From DQ towards DQG, one inequality at a time: GeS₂, (8e, 6o)

The model geometry is linear, with these bond lengths in Å: each Ge–S 2.00. H is the Coulomb Hamiltonian of 8 electrons in the 6 natural orbitals of a ¹Ag CASSCF/cc-pVDZ solution, with 28 inner orbitals (10 ag, 1 b₁g, 2 b₂g, 2 b₃g, 7 b₁u, 3 b₂u, 3 b₃u) kept full. This finite model is defined by its integrals in double precision, and its lower bounds say nothing about the continuum.

Orbitals (D2h labels; main atomic weights):
1 (b₂u), 2 (b₃u): π(Ge–S); S 3p 66%, Ge 4p 33%
3 (b₂g), 4 (b₃g): nonbonding π; S 3p 98%
5 (b₂u), 6 (b₃u): π*(Ge–S); Ge 4p 66%, S 3p 32%

The determinant Φ with occupations |222200⟩ lies at −2870.4383 hartree. E is H's lowest singlet eigenvalue, in millihartree (mEh) from there, and −E will be called the correlation energy. Starting from the DQ lower bound, how much does each short violated inequality of type G buy?

Energy bounds are rounded outwards (lower ones down, upper ones up). The gaps and percentages that follow come from the printed numbers.

⟨H⟩ is linear in the one- and two-electron density matrices (the moments), so its minimum under conditions that every state obeys is a lower bound, here certified in interval arithmetic. The minimizing moments are called the optimum. With annihilators a, occupations n = a†a and their total N, ⟨B†B⟩ ≥ 0 for any linear combination B of monomials aa (D), a†a† (Q) or a†a (G). The moments are spin-invariant, and obey the sum rules ⟨X(N − 8)⟩ = ⟨XS_z⟩ = 0 for X = 1 or a†a.

Full CI (33 ¹Ag functions) gives a state Ψ with the leading weights |222200⟩ 0.952, |221111⟩ 0.016, |112211⟩ 0.0075, |222020⟩ 0.0058, |220202⟩ 0.0058, |022220⟩ 0.0048 and occupations 1.981, 1.981, 1.969, 1.969, 0.050, 0.050. Ψ proves E ≤ −35.479 and is numerically exact, so a lower bound's gap to that is its own slack. DQ gives E ≥ −89.1, a gap of 151% of the correlation energy, and DQG gives E ≥ −36.702 (3.4%, in 0.04 s). Each step below finds a few monomials that expose a violation in the last optimum, imposes the condition on all their combinations (a small block of its matrix), and minimizes again. Progress is given as a share of the way from DQ to DQG. Moments are uncertified, and those of the DQ optimum include the occupations 1.968, 1.968, 1.911, 1.911, 0.121, 0.121.

Step 1. The optimum violates G on orbitals 3, 4 [nonbonding π] and 5, 6 [π*(Ge–S)]. Take B₁ = a†₅↑a₄↑, B₂ = a†₃↑a₆↑ and B₃ = a†₃↓a₆↓.
rounded mean of | Ψ | DQ
B₁†B₁ = n₄↑(1−n₅↑) = n₄↑ − n₄↑n₅↑ | 0.975 | 0.939
B₂†B₂ = (1−n₃↑)n₆↑ = n₆↑ − n₃↑n₆↑ | 0.015 | 0.044
B₃†B₃ = (1−n₃↓)n₆↓ = n₆↓ − n₃↓n₆↓ | 0.015 | 0.044
B₁†B₂ = a†₄↑a₅↑a†₃↑a₆↑ = −a†₃↑a†₄↑a₆↑a₅↑ | −0.057 | −0.204
B₁†B₃ = a†₄↑a₅↑a†₃↓a₆↓ = −a†₃↓a†₄↑a₆↓a₅↑ | −0.064 | −0.204
B₂†B₃ = a†₆↑a₃↑a†₃↓a₆↓ = −a†₃↓a†₆↑a₆↓a₃↑ | 0.008 | 0.000
For B = B₁ + 2B₂ + 2B₃, the last column gives ⟨B†B⟩ = 0.939 + 4×0.044 + 4×0.044 − 4×0.204 − 4×0.204 + 8×0.000 = −0.341, against 0.675 in Ψ. Then E ≥ −83.3, up by 5.8, and 11% of the way.

Step 2. The optimum violates G on orbitals 3, 4 [nonbonding π] and 5, 6 [π*(Ge–S)]. Take B₁ = a†₆↓a₃↓, B₂ = a†₃↑a₆↑ and B₃ = a†₄↓a₅↓.
rounded mean of | Ψ | after step 1
B₁†B₁ = n₃↓(1−n₆↓) = n₃↓ − n₃↓n₆↓ | 0.975 | 0.937
B₂†B₂ = (1−n₃↑)n₆↑ = n₆↑ − n₃↑n₆↑ | 0.015 | 0.043
B₃†B₃ = (1−n₄↓)n₅↓ = n₅↓ − n₄↓n₅↓ | 0.015 | 0.034
B₁†B₂ = a†₃↓a₆↓a†₃↑a₆↑ = a†₃↑a†₃↓a₆↓a₆↑ | −0.074 | −0.219
B₁†B₃ = a†₃↓a₆↓a†₄↓a₅↓ = −a†₃↓a†₄↓a₆↓a₅↓ | −0.057 | −0.157
B₂†B₃ = a†₆↑a₃↑a†₄↓a₅↓ = −a†₄↓a†₆↑a₅↓a₃↑ | 0.010 | −0.004
For B = B₁ + 2B₂ + 2B₃, the last column gives ⟨B†B⟩ = 0.937 + 4×0.043 + 4×0.034 − 4×0.219 − 4×0.157 − 8×0.004 = −0.291, against 0.651 in Ψ. Then E ≥ −78.3, up by 5.0, and 21% of the way.

Step 3. The optimum violates G on orbitals 3, 4 [nonbonding π] and 5, 6 [π*(Ge–S)]. Take B₁ = a†₅↓a₄↓, B₂ = a†₄↑a₅↑ and B₃ = a†₃↑a₆↑.
rounded mean of | Ψ | after step 2
B₁†B₁ = n₄↓(1−n₅↓) = n₄↓ − n₄↓n₅↓ | 0.975 | 0.944
B₂†B₂ = (1−n₄↑)n₅↑ = n₅↑ − n₄↑n₅↑ | 0.015 | 0.033
B₃†B₃ = (1−n₃↑)n₆↑ = n₆↑ − n₃↑n₆↑ | 0.015 | 0.030
B₁†B₂ = a†₄↓a₅↓a†₄↑a₅↑ = a†₄↑a†₄↓a₅↓a₅↑ | −0.074 | −0.176
B₁†B₃ = a†₄↓a₅↓a†₃↑a₆↑ = −a†₃↑a†₄↓a₆↑a₅↓ | −0.064 | −0.156
B₂†B₃ = a†₅↑a₄↑a†₃↑a₆↑ = −a†₃↑a†₅↑a₆↑a₄↑ | 0.010 | −0.005
For B = B₁ + 2B₂ + 2B₃, the last column gives ⟨B†B⟩ = 0.944 + 4×0.033 + 4×0.030 − 4×0.176 − 4×0.156 − 8×0.005 = −0.172, against 0.623 in Ψ. Then E ≥ −75.4, up by 2.9, and 26% of the way.

Step 4. The optimum violates G on orbitals 1, 2 [π(Ge–S)] and 5, 6 [π*(Ge–S)]. Take B₁ = a†₅↓a₁↓, B₂ = a†₆↑a₂↑ and B₃ = a†₁↑a₅↑.
rounded mean of | Ψ | after step 3
B₁†B₁ = n₁↓(1−n₅↓) = n₁↓ − n₁↓n₅↓ | 0.975 | 0.957
B₂†B₂ = n₂↑(1−n₆↑) = n₂↑ − n₂↑n₆↑ | 0.975 | 0.948
B₃†B₃ = (1−n₁↑)n₅↑ = n₅↑ − n₁↑n₅↑ | 0.009 | 0.022
B₁†B₂ = a†₁↓a₅↓a†₆↑a₂↑ = −a†₁↓a†₆↑a₅↓a₂↑ | 0.005 | 0.002
B₁†B₃ = a†₁↓a₅↓a†₁↑a₅↑ = a†₁↑a†₁↓a₅↓a₅↑ | −0.068 | −0.149
B₂†B₃ = a†₂↑a₆↑a†₁↑a₅↑ = a†₁↑a†₂↑a₆↑a₅↑ | −0.035 | −0.132
For B = B₁ + B₂ + 5B₃, the last column gives ⟨B†B⟩ = 0.957 + 0.948 + 25×0.022 + 2×0.002 − 10×0.149 − 10×0.132 = −0.351, against 1.155 in Ψ. Then E ≥ −73.0, up by 2.4, and 31% of the way.

Step 5. The optimum violates G on orbitals 3, 4 [nonbonding π] and 5, 6 [π*(Ge–S)]. Take B₁ = a†₅↓a₄↓, B₂ = a†₆↓a₃↓ and B₃ = a†₄↑a₅↑.
rounded mean of | Ψ | after step 4
B₁†B₁ = n₄↓(1−n₅↓) = n₄↓ − n₄↓n₅↓ | 0.975 | 0.950
B₂†B₂ = n₃↓(1−n₆↓) = n₃↓ − n₃↓n₆↓ | 0.975 | 0.946
B₃†B₃ = (1−n₄↑)n₅↑ = n₅↑ − n₄↑n₅↑ | 0.015 | 0.028
B₁†B₂ = a†₄↓a₅↓a†₆↓a₃↓ = −a†₄↓a†₆↓a₅↓a₃↓ | 0.010 | 0.009
B₁†B₃ = a†₄↓a₅↓a†₄↑a₅↑ = a†₄↑a†₄↓a₅↓a₅↑ | −0.074 | −0.134
B₂†B₃ = a†₃↓a₆↓a†₄↑a₅↑ = −a†₃↓a†₄↑a₆↓a₅↑ | −0.064 | −0.146
For B = B₁ + B₂ + 6B₃, the last column gives ⟨B†B⟩ = 0.950 + 0.946 + 36×0.028 + 2×0.009 − 12×0.134 − 12×0.146 = −0.438, against 0.854 in Ψ. Then E ≥ −72.1, up by 0.9, and 32% of the way.

Step 6. The optimum violates G on orbitals 3, 4 [nonbonding π]. Take B₁ = a†₄↑a₃↑ and B₂ = a†₄↓a₃↓.
rounded mean of | Ψ | after step 5
B₁†B₁ = n₃↑(1−n₄↑) = n₃↑ − n₃↑n₄↑ | 0.011 | 0.000
B₂†B₂ = n₃↓(1−n₄↓) = n₃↓ − n₃↓n₄↓ | 0.011 | 0.000
B₁†B₂ = a†₃↑a₄↑a†₄↓a₃↓ = −a†₃↑a†₄↓a₄↑a₃↓ | 0.001 | −0.007
In the last column B₁ has a mean square of about zero, which by Cauchy–Schwarz leaves no room for such a cross term. For B = B₁ + B₂, ⟨B†B⟩ = 0.000 + 0.000 − 2×0.007 = −0.014, against 0.024 in Ψ. Then E ≥ −72.0, up by 0.1, and 33% of the way.

Step 7. The optimum violates G on orbitals 1, 2 [π(Ge–S)] and 5, 6 [π*(Ge–S)]. Take B₁ = a†₆↓a₂↓, B₂ = a†₅↓a₁↓ and B₃ = a†₂↑a₆↑.
rounded mean of | Ψ | after step 6
B₁†B₁ = n₂↓(1−n₆↓) = n₂↓ − n₂↓n₆↓ | 0.975 | 0.948
B₂†B₂ = n₁↓(1−n₅↓) = n₁↓ − n₁↓n₅↓ | 0.975 | 0.942
B₃†B₃ = (1−n₂↑)n₆↑ = n₆↑ − n₂↑n₆↑ | 0.009 | 0.021
B₁†B₂ = a†₂↓a₆↓a†₅↓a₁↓ = −a†₂↓a†₅↓a₆↓a₁↓ | 0.007 | 0.005
B₁†B₃ = a†₂↓a₆↓a†₂↑a₆↑ = a†₂↑a†₂↓a₆↓a₆↑ | −0.068 | −0.120
B₂†B₃ = a†₁↓a₅↓a†₂↑a₆↑ = a†₁↓a†₂↑a₆↑a₅↓ | −0.047 | −0.130
For B = B₁ + B₂ + 6B₃, the last column gives ⟨B†B⟩ = 0.948 + 0.942 + 36×0.021 + 2×0.005 − 12×0.120 − 12×0.130 = −0.344, against 0.908 in Ψ. Then E ≥ −70.9, up by 1.1, and 35% of the way.

Step 8. The optimum violates G on orbitals 5, 6 [π*(Ge–S)]. For B = a†₆↑a₅↓, B†B = n₅↓(1−n₆↑) = n₅↓ − n₅↓n₆↑ has the mean 0.016 in Ψ, but −0.004 in that optimum. Then E ≥ −70.9, with no visible gain.

Step 9. The optimum violates G on orbitals 2 [π(Ge–S)] and 5, 6 [π*(Ge–S)]. Take B₁ = a†₂↑a₅↓ and B₂ = a†₅↑a₆↓.
rounded mean of | Ψ | after step 8
B₁†B₁ = (1−n₂↑)n₅↓ = n₅↓ − n₂↑n₅↓ | 0.003 | 0.014
B₂†B₂ = (1−n₅↑)n₆↓ = n₆↓ − n₅↑n₆↓ | 0.016 | 0.001
B₁†B₂ = a†₅↓a₂↑a†₅↑a₆↓ = −a†₅↑a†₅↓a₆↓a₂↑ | 0.000 | −0.014
In the last column the cross term's size exceeds the Cauchy–Schwarz limit √(0.014×0.001) = 0.004. For B = B₁ + B₂, ⟨B†B⟩ = 0.014 + 0.001 − 2×0.014 = −0.013, against 0.019 in Ψ. Then E ≥ −70.9, with no visible gain.

Step 10. The optimum violates G on orbitals 3, 4 [nonbonding π] and 5, 6 [π*(Ge–S)]. Take B₁ = a†₆↑a₅↓ and B₂ = a†₃↑a₄↓.
rounded mean of | Ψ | after step 9
B₁†B₁ = n₅↓(1−n₆↑) = n₅↓ − n₅↓n₆↑ | 0.016 | 0.003
B₂†B₂ = (1−n₃↑)n₄↓ = n₄↓ − n₃↑n₄↓ | 0.010 | 0.000
B₁†B₂ = a†₅↓a₆↑a†₃↑a₄↓ = a†₃↑a†₅↓a₆↑a₄↓ | −0.010 | −0.008
In the last column B₂ has a mean square of about zero, which by Cauchy–Schwarz leaves no room for such a cross term. For B = B₁ + B₂, ⟨B†B⟩ = 0.003 + 0.000 − 2×0.008 = −0.013, against 0.006 in Ψ. Then E ≥ −70.8, up by 0.1, and 35% of the way.

Some later steps, taken in the same way:
step | type | the block's lowest eigenvalue | E ≥ | of the way | gap over −E
15 | G | −0.0057 | −70.3 | 36% | 98%
20 | G | −0.0029 | −70.1 | 36% | 98%
30 | G | −0.00010 | −69.7 | 37% | 96%
31 | G | −0.000074 | −69.7 | 37% | 96%

At step 10, withdrawing the block of step 1, 2, 3, 4, 5, 6, 7, 8, 9 or 10 would cost 1.0, 5.4, 0.6, 1.4, 0.9, 0.2, 1.2, under 0.1, under 0.1 or 0.1 mEh. After step 31 the search finds nothing more to add. After step 31, the whole matrix still has an eigenvalue of −0.12 in G.